21 spin-polarized electrons on Haldane's sphere at 2l = 40 with V₁ repulsion

N = 21 spin-polarized electrons share the 41 orbitals of one Landau level on a sphere, a finite shell with l = 20. That is the value 2l = 2 N − 2 of the composite-fermion liquid ν = 1/2 state. With n_m the number of pairs of angular momentum 2l − m (m odd), and Haldane's pseudopotentials V_m as coefficients,
H = n₁.
Bound the ground-state energy E.

Bounds are rounded outwards (lower ones down, upper ones up), and the certificate's constant down. Gaps come from the printed numbers.

The 20 numbers n_m ≥ 0 sum to 210. Spread evenly over the pair states they give 20.23, the mean energy of all 2.7×10¹¹ states. The occupations 10001111110000000111111110000000111110001 of the L_z orbitals give E ≤ 13.45. An unrestricted determinant (0.7 s) gives E ≤ 12.41. Gaps to the best upper bound are given as shares of the 7.82 gained below that mean.

Minimizing ⟨H⟩ over mean n_m, under conditions that every state obeys, bounds E from below. The rank-k density multipole has the square G_k = 21 + 2 Σ R_k(m) n_m ≥ 0, where the 6j symbol in R_k(m) = 41(−1)^m{20 20 40−m; 20 20 k} makes it a polynomial in x = (40 − m)(41 − m)/840 − 1: R₁ = x, R₂ = (840 x² + x − 280)/559. The 20 holes form h_m = n_m − (1/41) w_m ≥ 0 pairs in a channel of w_m states, so n₁ ≥ 79/41, n₃ ≥ 75/41, n₅ ≥ 71/41 and so on.
The G_k with k ≤ 6 leave the bound at the trivial 0.
With G₁, …, G₈ alone, the minimum 0.82 has n₁ ≈ 0.825, n₃ ≈ 54.25, n₉ ≈ 18.81, n₁₁ ≈ 54.72, n₁₉ ≈ 4.42, n₂₁ ≈ 52.46, n₃₁ ≈ 11.94 and n₃₃ ≈ 12.58, where R₇ ≈ −0.456, 0.185, −0.298, −0.103, −0.097, −0.296, 0.396, 0.181 and G₁ = G₂ = G₃ = G₄ = G₅ = G₆ = G₇ = 0. Dually, with rounded multipliers, every V_m ≥ 0.1664 + 0.4752 R₁ + 0.6881 R₂ + 0.7469 R₃ + 0.6416 R₄ + 0.4312 R₅ + 0.2097 R₆ + 0.0588 R₇, and Σ R_k n_m ≥ −10.5, so E ≥ 210·0.1664 − 10.5·3.2515 ≥ 0.80.
With G₁, …, G₁₀ alone, the minimum 0.85 has n₁ ≈ 0.857, n₃ ≈ 54.15, n₉ ≈ 19.92, n₁₁ ≈ 52.96, n₁₉ ≈ 11.61, n₂₁ ≈ 43.52, n₂₉ ≈ 7.05, n₃₁ ≈ 15.93 and n₃₉ ≈ 4.00, where R₁₀ ≈ −0.299, 0.142, 0.151, −0.208, −0.013, −0.261, 0.171, −0.195, 0.869 and G₁ = G₂ = G₃ = G₄ = G₅ = G₆ = G₇ = G₁₀ = 0. Dually, again with rounded multipliers, every V_m ≥ 0.1656 + 0.4724 R₁ + 0.6870 R₂ + 0.7455 R₃ + 0.6392 R₄ + 0.4269 R₅ + 0.2043 R₆ + 0.0543 R₇ + 0.0030 R₁₀, so E ≥ 210·0.1656 − 10.5·3.2326 ≥ 0.83.
Each row gives the bound, and the multipole that its minimum violates most, both from unrounded n_m.
conditions | E ≥ | gap | worst multipole | time
G_k, k ≤ 6 | 0.00 | 159% | G₁₅ = −82 | 5 ms
G_k, k ≤ 8 | 0.82 | 148% | G₂₆ = −32 | 7 ms
G_k, k ≤ 10 | 0.85 | 148% | G₁₃ = −29 | 10 ms
G_k, k ≤ 12 | 0.88 | 147% | G₁₅ = −34 | 20 ms
G_k, k ≤ 16 | 2.53 | 126% | G₁₇ = −22 | 40 ms
G_k, k ≤ 20 | 3.00 | 120% | G₂₇ = −13 | 80 ms
G_k, k ≤ 28 | 3.07 | 119% | all ≥ 0 | 70 ms
all G_k, holes | 3.08 | 119% | all ≥ 0 | 0.5 s

A rounded certificate for the full linear program subtracts
0.2343 G₁ + 0.2989 G₂ + 0.277 G₃ + 0.1964 G₄ + 0.1016 G₅ + 0.0307 G₆ + 0.001 G₁₁ + 0.0156 G₁₂ + 0.0502 G₁₃ + 0.0854 G₁₄ + 0.1091 G₁₅ + 0.1035 G₁₆ + 0.0748 G₁₇ + 0.0307 G₁₈ + 0.0002 G₂₂ + 0.0023 G₂₆ + 0.0095 G₂₇ + 0.0069 h₁₉ + 0.0118 h₃₁
from H, leaving the constant −34.03250 and pair energies ≥ 0.17656. So E ≥ 210·0.17656 − 34.03250 ≥ 3.04. The best trial state's excess of 9.37 over that sits, by unrounded values, in G₄ (16%), G₃ (15%), G₅ (10%), G₁₅ (9%), G₂ (9%) and G₁₆ (8%), with the other 33% in smaller terms. The unrounded certificate, which isn't printed, proves the stronger 3.08.

For cubic O, O†O + OO† has no three-body part, so it constrains the n_m too. Its positivity for O = a†a†a† (T1: 55 blocks up to 7×7, 0.3 s) gives 5.89 (gap 83%). Adding O = a†a†a (T2: 59 blocks up to 20×20, 0.4 s) gives 8.22 (gap 54%). In all, 8.22 ≤ E ≤ 12.41, with the lower bound from the run with T2, whose own certificate isn't printed.

The mean n_m for m ≤ 19 at each optimum, and the structure factor from all the unrounded n_m (uncertified):
m | x | spread evenly | linear program | + T1, T2 | best trial
1 | 0.86 | 20.23 | 3.09 | 8.22 | 12.40
3 | 0.67 | 19.21 | 44.38 | 31.31 | 24.94
5 | 0.50 | 18.18 | 10.74 | 17.80 | 18.86
7 | 0.34 | 17.16 | 3.08 | 11.54 | 13.40
9 | 0.18 | 16.13 | 26.51 | 15.10 | 15.70
11 | 0.04 | 15.11 | 13.17 | 19.48 | 18.33
13 | −0.10 | 14.09 | 23.65 | 16.59 | 16.82
15 | −0.23 | 13.06 | 2.68 | 13.50 | 12.90
17 | −0.34 | 12.04 | 24.22 | 10.28 | 9.90
19 | −0.45 | 11.01 | 1.05 | 9.69 | 9.46
G_k/21 for k = 1, …, 12, linear program: 0, 0, 0, 0, 0, 0, 1.53, 2.65, 1.91, 1.81, 0, 0.
+ T1, T2: 0.00, 0.04, 0.09, 0.17, 0.28, 0.50, 1.22, 1.92, 1.16, 0.81, 0.60, 0.46.
Best trial: 0.05, 0.13, 0.24, 0.35, 0.46, 0.58, 0.75, 1.62, 0.70, 0.65, 0.60, 0.54.

Adding ⟨H⟩ ≤ 12.41 and extremizing each quantity proves that every ground state has 18.39 ≤ ⟨n₃⟩ ≤ 32.13, 4.19 ≤ ⟨G₈⟩ ≤ 57.91 and G₁ ≤ 20.1. As L(L + 1) = 420 G₁, its angular momentum is L ≤ 91, out of a possible 210.